Low levels of a Coulomb potential with core polarization, bounded by tangent power laws

In the continuum in three dimensions, H = −½∇² + V(r) in atomic units, with V(r) = −1/r − 3/(r² + 4)². A level (n,ℓ) has n radial nodes and angular momentum ℓ. Bound (0,0), (0,1), (0,2), (1,1), (2,0), (0,4), (2,1), (1,3) and (3,0), with errors relative to each level's binding energy.

Bounds are rounded outwards (lower ones down, upper ones up). Errors and gaps come from the printed numbers.

Here V′ = 1/r² + 12r/(4 + r²)³ is positive, and V″ = −2/r³ + 12/(4 + r²)³ − 72r²/(4 + r²)⁴. If V is a convex function of h(r), each tangent c + a h lies below V and bounds every level from below, by min–max. Concavity gives upper bounds. Any contact radius t is valid. The tables round the best t, and give the tangent's a and c, the level in the potential a h, and the bound that results. Errors are measured from the middle of the node count's intervals, in the last table.

For h = r², rV″ − V′ = −3/r² − 72r³/(4 + r²)⁴ is negative, so V is concave in h. Then a = 0.5/t³ + 6/(4 + t²)³ and c = −1.5/t − 3/(4 + t²)² − 6t²/(4 + t²)³. The oscillator gives E ≤ c + M√(0.5a), with M = 4n + 2ℓ + 3. This is best where t³V′ = t + 12t⁴/(4 + t²)³ equals 0.25M².
level | M | t | a | c | level of a h | upper | error
(0,0) | 3 | 1.9 | 0.08651 | −0.8904 | 0.6239 | −0.266 | 55%
(0,1) | 5 | 6 | 0.002409 | −0.2553 | 0.1735 | −0.081 | 41%
(0,2) | 7 | 12.2 | 0.000277034 | −0.12333 | 0.08239 | −0.0409 | 28%
(1,1) | 9 | 20 | 0.00006259 | −0.07505 | 0.05035 | −0.0247 | 58%
(2,0) | 11 | 30 | 0.00001853 | −0.05001 | 0.03348 | −0.0165 | 72%
(0,4) | 11 | 30 | 0.00001853 | −0.05001 | 0.03348 | −0.0165 | 18%
(2,1) | 13 | 42 | 6.750×10⁻⁶ | −0.03572 | 0.02388 | −0.0118 | 64%
(1,3) | 13 | 42 | 6.750×10⁻⁶ | −0.03572 | 0.02388 | −0.0118 | 41%
(3,0) | 15 | 56 | 2.847×10⁻⁶ | −0.02679 | 0.01790 | −0.0088 | 73%

For h = −1/r^(3/2), rV″ + 5V′/2 = 0.5/r² + 42r/(4 + r²)³ − 72r³/(4 + r²)⁴ is positive, so V is convex in h. Then a = 2√t (1/3 + 4t³/(4 + t²)³) and c = −1/(3t) − 3/(4 + t²)² + 8t²/(4 + t²)³. By scaling, E ≥ c + 0.5ε(2a)⁴, where ε is a node-count bound for −∇² − 1/r^(3/2).
level | ε | t | a | c | level of a h | lower | error
(0,0) | −0.29863 | 0.68 | 0.5731 | −0.5992 | −0.2577 | −0.857 | 44%
(0,1) | −0.0026538 | 3 | 1.325 | −0.0961 | −0.0654 | −0.162 | 17%
(0,2) | −0.00019705 | 8 | 1.9225 | −0.04069 | −0.02153 | −0.0623 | 10%
(1,1) | −0.00043492 | 6 | 1.6991 | −0.05293 | −0.02900 | −0.0820 | 40%
(2,0) | −0.0014003 | 3.8 | 1.436 | −0.07812 | −0.04764 | −0.1258 | 115%
(0,4) | −0.0000080925 | 24 | 3.269 | −0.01387 | −0.00739 | −0.0213 | 6.4%
(2,1) | −0.00011355 | 9.6 | 2.0903 | −0.03422 | −0.01734 | −0.0516 | 59%
(1,3) | −0.000012278 | 20 | 2.986 | −0.01664 | −0.00781 | −0.0245 | 22%
(3,0) | −0.00030303 | 6.8 | 1.7902 | −0.04729 | −0.02490 | −0.0722 | 123%

For h = −1/√r, rV″ + 3V′/2 = −0.5/r² + 30r/(4 + r²)³ − 72r³/(4 + r²)⁴ is negative, so V is concave in h. Then a = 2/√t + 24t^(5/2)/(4 + t²)³ and c = 1/t − 3/(4 + t²)² + 24t²/(4 + t²)³. By scaling, E ≤ c + 0.5ε(2a)^(4/3), where ε is a node-count bound for −∇² − 1/√r.
level | ε | t | a | c | level of a h | upper | error
(0,0) | −0.43804 | 1.12 | 2.10945 | 0.9917 | −1.4931 | −0.501 | 16%
(0,1) | −0.28661 | 4.1 | 1.0784 | 0.2817 | −0.3993 | −0.117 | 15%
(0,2) | −0.2215 | 9.6 | 0.65320 | 0.10633 | −0.15817 | −0.0518 | 8.4%
(1,1) | −0.2098 | 11.3 | 0.59947 | 0.08966 | −0.13361 | −0.0439 | 25%
(2,0) | −0.19755 | 13.6 | 0.544752 | 0.07410 | −0.11074 | −0.0366 | 37%
(0,4) | −0.15917 | 26 | 0.392495 | 0.038507 | −0.057630 | −0.01912 | 4.5%
(2,1) | −0.16941 | 22 | 0.42687 | 0.04554 | −0.06860 | −0.0230 | 29%
(1,3) | −0.15423 | 29 | 0.37157 | 0.034512 | −0.051908 | −0.0173 | 14%
(3,0) | −0.1617 | 25 | 0.4003 | 0.04005 | −0.06010 | −0.0200 | 38%

A validated node count gives the true levels. They are shown with the gap between the best bounds above, the uncertified mean radius, and the local power 1 + rV″/V′ there:
level | E between | envelope gap | ⟨r⟩ | power
(0,0) | −0.5949 and −0.5948 | 60% | 1.38 | −0.86
(0,1) | −0.1382 and −0.1381 | 33% | 4.52 | −1.14
(0,2) | −0.05658 and −0.05657 | 19% | 10.2 | −1.03
(1,1) | −0.05878 and −0.05877 | 65% | 11.8 | −1.02
(2,0) | −0.05843 and −0.05842 | 153% | 12.9 | −1.01
(0,4) | −0.020015 and −0.020014 | 11% | 27.5 | −1.00
(2,1) | −0.03254 and −0.03253 | 88% | 22.1 | −1.00
(1,3) | −0.020056 and −0.020055 | 36% | 31.4 | −1.00
(3,0) | −0.03242 and −0.03241 | 161% | 23.2 | −1.00

Of the eight steps between these levels in order of energy, the envelopes prove (0,0) < (0,1), (0,1) < (1,1) and (0,2) < (2,1). Concavity in r² itself (Baumgartner–Grosse–Martin) puts (2,1) below (1,3), in fact by 0.012.